A sum of squares for the Ising model in a tilted field on a triangle

Each site has a spin ½ with Pauli matrices X, Y, Z, and a string is a product of these. Enclose the lowest eigenvalue E₀ of
  (a) H = −Z₁Z₂ − Z₁Z₃ − Z₂Z₃ − 4X₁ − 4X₂ − 4X₃ − Z₁ − Z₂ − Z₃
  (b) H = −Z₁Z₂ − Z₁Z₃ − Z₂Z₃ − 2X₁ − 2X₂ − 2X₃ − Z₁ − Z₂ − Z₃
  (c) H = −Z₁Z₂ − Z₁Z₃ − Z₂Z₃ − 3X₁ − 3X₂ − 3X₃ − Z₁ − Z₂ − Z₃
  (d) H = Z₁Z₂ + Z₁Z₃ + Z₂Z₃ − 4X₁ − 4X₂ − 4X₃ − Z₁ − Z₂ − Z₃

Bounds are rounded outwards (lower ones down, upper ones up). Percentages come from the rounded numbers as printed.

(a) Giving each term its own lowest eigenvalue, E₀ ≥ −18. The aim is to write the energy as a constant plus squares A†A, whose means cannot be negative. H is unchanged by the site permutations (1 2 3) and (1 2). Average the ground state over the group that these generate, and write ≃ between operators that then have equal means. Then H ≃ −3Z₁Z₂ − 12X₁ − 3Z₁. In A†A, two strings with real coefficients leave a cross term only if they commute, and a relative factor i reverses that. Take
  A₁ = 4 + Z₁ − 12Z₂ + 2Z₃ + 11iY₂
    A₁†A₁ = 286 + 8Z₁ − 96Z₂ + 16Z₃ − 24Z₁Z₂ + 4Z₁Z₃ − 48Z₂Z₃ − 264X₂ ≃ 286 − 72Z₁ − 68Z₁Z₂ − 264X₁
Let W = A₁†A₁, and compare it with the energy term by term:
operator | coefficient in W | in 24H
Z₁Z₂ | −68 | −72
X₁ | −264 | −288
Z₁ | −72 | −72
1 | 286 | 0
So 24H ≃ W − 286 − 4Z₁Z₂ − 24X₁. As ⟨W⟩ ≥ 0 and no string's mean exceeds 1 in size, E₀ ≥ (−286 − 4 − 24)/24 = −157/12 ≥ −13.0834.

For an upper bound, take the state (unnormalized, with Z = 1 on ↑):
  7|↑↑↑⟩ + 4|↑↑↓⟩ + 4|↑↓↑⟩ + 3|↑↓↓⟩ + 4|↓↑↑⟩ + 3|↓↑↓⟩ + 3|↓↓↑⟩ + 3|↓↓↓⟩ on sites 1, 2 and 3, with ⟨X₁⟩ = ⟨X₂⟩ = ⟨X₃⟩ = 122/133, ⟨Z₁⟩ = ⟨Z₂⟩ = ⟨Z₃⟩ = 47/133, ⟨Z₁Z₂⟩ = ⟨Z₁Z₃⟩ = ⟨Z₂Z₃⟩ = 33/133
This gives ⟨H⟩ = −33/133 − 33/133 − 33/133 − 4·(122/133) − 4·(122/133) − 4·(122/133) − 47/133 − 47/133 − 47/133 = −1704/133 ≤ −12.8120.

Hence −13.0834 ≤ E₀ ≤ −12.8120, a gap of 2.1% of the trial energy's depth below the spectrum's mean (at 0). Numerically (uncertified) E₀ ≈ −12.8187, so the lower bound has 98% of the slack.

(b) Term by term, E₀ ≥ −12. Average as before. Then H ≃ −3Z₁Z₂ − 6X₁ − 3Z₁. Take
  A₁ = 3 + 2Z₁ − 6Z₂ + 4iY₂
    A₁†A₁ = 65 + 12Z₁ − 36Z₂ − 24Z₁Z₂ − 48X₂ ≃ 65 − 24Z₁ − 24Z₁Z₂ − 48X₁
Let W = A₁†A₁:
operator | in W | in 8H
Z₁Z₂ | −24 | −24
X₁ | −48 | −48
Z₁ | −24 | −24
1 | 65 | 0
So 8H ≃ W − 65. As ⟨W⟩ ≥ 0, E₀ ≥ −65/8 = −8.125.

For an upper bound, take the state:
  6|↑↑↑⟩ + 2|↑↑↓⟩ + 2|↑↓↑⟩ + |↑↓↓⟩ + 2|↓↑↑⟩ + |↓↑↓⟩ + |↓↓↑⟩ + |↓↓↓⟩ on sites 1, 2 and 3, with ⟨X₁⟩ = ⟨X₂⟩ = ⟨X₃⟩ = 17/26, ⟨Z₁⟩ = ⟨Z₂⟩ = ⟨Z₃⟩ = 19/26, ⟨Z₁Z₂⟩ = ⟨Z₁Z₃⟩ = ⟨Z₂Z₃⟩ = 8/13
This gives ⟨H⟩ = −8/13 − 8/13 − 8/13 − 2·(17/26) − 2·(17/26) − 2·(17/26) − 19/26 − 19/26 − 19/26 = −207/26 ≤ −7.9615.

Hence −8.125 ≤ E₀ ≤ −7.9615, a gap of 2.1% of the trial energy's depth below the spectrum's mean (at 0). Numerically E₀ ≈ −7.9727, so the lower bound has 93% of the slack.

(c) Term by term, E₀ ≥ −15. Average as before. Then H ≃ −3Z₁Z₂ − 9X₁ − 3Z₁. Take
  A₁ = 3 + X₂ − 10Z₁ + 3Z₂ + 9iY₁ − iY₁Z₃
    A₁†A₁ = 201 + 6X₂ − 60Z₁ + 18Z₂ − 20Z₁X₂ − 60Z₁Z₂ − 180X₁ + 20X₁Z₃ − 18Z₃ ≃ 201 − 174X₁ − 60Z₁ − 60Z₁Z₂
Let W = A₁†A₁:
operator | in W | in 20H
Z₁Z₂ | −60 | −60
X₁ | −174 | −180
Z₁ | −60 | −60
1 | 201 | 0
So 20H ≃ W − 201 − 6X₁. Thus E₀ ≥ (−201 − 6)/20 = −10.35.

For an upper bound, take the state:
  6|↑↑↑⟩ + 3|↑↑↓⟩ + 3|↑↓↑⟩ + 2|↑↓↓⟩ + 3|↓↑↑⟩ + 2|↓↑↓⟩ + 2|↓↓↑⟩ + 2|↓↓↓⟩ on sites 1, 2 and 3, with ⟨X₁⟩ = ⟨X₂⟩ = ⟨X₃⟩ = 68/79, ⟨Z₁⟩ = ⟨Z₂⟩ = ⟨Z₃⟩ = 37/79, ⟨Z₁Z₂⟩ = ⟨Z₁Z₃⟩ = ⟨Z₂Z₃⟩ = 27/79
This gives ⟨H⟩ = −27/79 − 27/79 − 27/79 − 3·(68/79) − 3·(68/79) − 3·(68/79) − 37/79 − 37/79 − 37/79 = −804/79 ≤ −10.1772.

Hence −10.35 ≤ E₀ ≤ −10.1772, a gap of 1.7% of the trial energy's depth below the spectrum's mean (at 0). Numerically E₀ ≈ −10.1990, so the lower bound has 87% of the slack.

(d) Term by term, E₀ ≥ −18. Average as before. Then H ≃ 3Z₁Z₂ − 12X₁ − 3Z₁. Take
  A₁ = 10 + Z₁Z₃ + Z₂Z₃ − 9X₃ − 2Z₃
    A₁² = 187 + 20Z₁Z₃ + 20Z₂Z₃ − 180X₃ − 40Z₃ + 2Z₁Z₂ − 4Z₁ − 4Z₂ ≃ 187 + 42Z₁Z₂ − 180X₁ − 48Z₁
Let W = A₁²:
operator | in W | in 16H
Z₁Z₂ | 42 | 48
X₁ | −180 | −192
Z₁ | −48 | −48
1 | 187 | 0
So 16H ≃ W − 187 + 6Z₁Z₂ − 12X₁. Thus E₀ ≥ (−187 − 6 − 12)/16 = −205/16 = −12.8125.

For an upper bound, take the state:
  6|↑↑↑⟩ + 6|↑↑↓⟩ + 6|↑↓↑⟩ + 5|↑↓↓⟩ + 6|↓↑↑⟩ + 5|↓↑↓⟩ + 5|↓↓↑⟩ + 3|↓↓↓⟩ on sites 1, 2 and 3, with ⟨X₁⟩ = ⟨X₂⟩ = ⟨X₃⟩ = 37/38, ⟨Z₁⟩ = ⟨Z₂⟩ = ⟨Z₃⟩ = 1/6, ⟨Z₁Z₂⟩ = ⟨Z₁Z₃⟩ = ⟨Z₂Z₃⟩ = −4/57
This gives ⟨H⟩ = −4/57 − 4/57 − 4/57 − 4·(37/38) − 4·(37/38) − 4·(37/38) − 1/6 − 1/6 − 1/6 = −471/38 ≤ −12.3947.

Hence −12.8125 ≤ E₀ ≤ −12.3947, a gap of 3.4% of the trial energy's depth below the spectrum's mean (at 0). Numerically E₀ ≈ −12.4036, so the lower bound has 98% of the slack.